Boundary terms in a cluster bound for the infinite-U Hubbard model on a chain with four-rings, hexagons and five sites per cell at n = 1/2

Spin-½ electrons move on an infinite one-dimensional lattice with sites A, B, C, D and E in each cell, and the operators c are projected so that no site is doubly occupied. Each cell's bonds, with the far end's cell offset in brackets, are of four types:
  α: A–D
  β: B–C, C–E
  γ: B–D, E–D(1)
  δ: B–C(1), C–E(1)
Coordination numbers are 1 for A, 3 for B, D and E, and 4 for C.

  H = −Σ_bonds t T_ij,

with T_ij = Σ_σ (c†_iσ c_jσ + h.c.) and n_i = n_i↑ + n_i↓. Here t = 1. There are n = 1/2 electrons per site, or 5/2 per cell, and e is the ground-state energy per site.

Take the cluster A0 B0 C0 D0 C1 E1 D2, with sites numbered 1 to 7 in that order. Sites are named by position, so B1 is site B of cell 1. Which equalities between the means of equivalent operators raise its lower bound on e most, starting from equal weights?

Bounds are rounded outwards (lower ones down, upper ones up). Gaps and percentages come from the printed numbers.

Averaging a ground state over the lattice's symmetries keeps its energy and gives equivalent terms equal means. The equivalent sites are B ~ E. So if a cluster operator h has the same total coefficient, for each type of term, as one cell of H − μ Σ n_i, then 5e − 2.5μ = ⟨h⟩, which is at least the lowest level λ of h over all sectors of particle number and Sᶻ. Each bound has its own best μ, and a cluster's means refer to a mixture of the lowest states of h with the right density. The cluster has the bonds α 14, β 23 56, γ 24 67, δ 25 36. Equal weights give
  h = −(T_14 + T_23 + T_24 + T_25 + T_36 + T_56 + T_67) − μ[(n_1 + n_2 + n_6) + 0.5(n_3 + n_4 + n_5 + n_7)],
and e ≥ −0.88191 at μ ≈ 0.07. The largest sector has 210 states. Some of the means that should agree are (uncertified)
  T_23 0.645, T_56 0.589;
  T_24 0.420, T_67 0.626;
  T_25 0.645, T_36 0.589;
  n_4 0.495, n_7 0.516.

Upper bounds come from trial states. Uncorrelated sites, filled at random, have energy 0. A Fermi sea with one fixed spin direction on each site (a net spin of 0.25 per site) gives e ≤ −0.67646. Matrix-product states of bond dimension 16, 40 and 100 give e ≤ −0.69434, −0.71921 and −0.72836. A gap is the distance from a lower bound to −0.72836, relative to the energy 0.72836 gained over the uncorrelated sites.

If operators F and G are equivalent in the lattice, a multiple of F − G may be added to h, and the best one forces ⟨F⟩ = ⟨G⟩. We write S_i for the spin at i and S_ij = ½ c†_i σ c_j + h.c. (σ being the Pauli matrices). For the five types of operator whose means disagree most, among simple ones on up to three orbitals, imposing just the most violated relation gives
  T_67 − T_24, with mean 0.206: e ≥ −0.87541;
  n_5 T_67 − n_3 T_24, with mean 0.103: e ≥ −0.87971;
  n_3 T_67 − n_5 T_24, with mean 0.103: e ≥ −0.87971;
  n_2 T_67 − n_6 T_24, with mean 0.100: e ≥ −0.87855;
  n_4 T_67 − n_7 T_24, with mean 0.093: e ≥ −0.87964.
Each step below makes such trials and keeps the best, reoptimizing all coefficients. An arrow is a translation, and ~ another symmetry.
step | F | G | their sites | ⟨F⟩, ⟨G⟩ before | both after | lower bound | its rise as a share of the starting gap
1 | T_67 | T_24 | E1 D2 ~ B0 D0 | 0.626, 0.420 | 0.509 | −0.87541 | 4.2%
2 | T_57 | T_34 | C1 D2 ~ C0 D0 | 0.189, 0.150 | 0.162 | −0.87525 | 0.1%
3 | n_7 T_56 | n_4 T_23 | D2 C1 E1 ~ D0 B0 C0 | 0.334, 0.311 | 0.316 | −0.87513 | 0.1%
4 | T_37 | T_45 | C0 D2 ~ D0 C1 | 0.183, 0.152 | 0.166 | −0.87504 | 0.1%
5 | S_2·S_57 | S_6·S_34 | B0 C1 D2 ~ E1 C0 D0 | −0.008, −0.018 | −0.016 | −0.87492 | 0.1%
6 | S_2·S_45 | S_6·S_37 | B0 D0 C1 ~ E1 C0 D2 | −0.088, −0.097 | −0.092 | −0.87484 | 0.1%
7 | n_2 T_56 | n_6 T_23 | B0 C1 E1 ~ E1 B0 C0 | 0.313, 0.306 | 0.310 | −0.87481 | 0.02%

Steps 2, 3, 4, 5, 6 and 7 bring in operators that h did not contain. Rounded to three decimals, the final certificate, at μ = 0.073, adds to h
  0.307(T_67 − T_24) + 0.034(T_57 − T_34) + 0.031(n_7 T_56 − n_4 T_23) + 0.019(T_37 − T_45) + 0.132(S_2·S_57 − S_6·S_34) + 0.102(S_2·S_45 − S_6·S_37) + 0.035(n_2 T_56 − n_6 T_23).
With 0, 1, 2, … electrons the lowest levels are about 0.00, −2.40, −3.91, −4.556, −4.557, −3.94, −2.69, −0.37. The proved minimum gives e ≥ [−4.55662 + 0.073 × 2.5]/5 ≥ −0.87483. A separate certificate, not shown, has less rounded coefficients, and its own minimum over all particle numbers gives −0.87481.

Optimizing the weights of H's terms imposes 6 relations and gives −0.87477. Whole families add to that:
family | more relations | lower bound | share of that gap closed
+ the families on up to two orbitals together | 15 | −0.87471 | 0.04%
+ the families on up to three orbitals together | 115 | −0.87468 | 0.1%
The families S_k·S_ij, n_k T_ij, n_k S_i·S_j, S_i·S_j, T_ij, n_i n_j and n_k n_i n_j, with 115 relations in all, gain next to nothing alone and have no row. The last row took 4 s from a warm start, and the seven chosen relations reach 98% of its gain over their starting point.

The gap 0.14632 of the best bound splits among the terms of H by the difference of their uncertified means:
term | coefficient per site | mean in the bound | in the best trial state | part of the gap
T_ij on α bonds | −0.2 | 0.8440 | 0.7646 | 0.016
T_ij on β bonds | −0.4 | 0.6295 | 0.5026 | 0.051
T_ij on γ bonds | −0.4 | 0.5056 | 0.4353 | 0.028
T_ij on δ bonds | −0.4 | 0.6295 | 0.5008 | 0.051

Result: −0.87468 ≤ e ≤ −0.72836, a gap of 20%. The lower bound comes from adding the families on up to three orbitals together, by a separate certificate that is not shown. The best mean-field energy found, −0.67646, is too high by 0.05190 to 0.19822.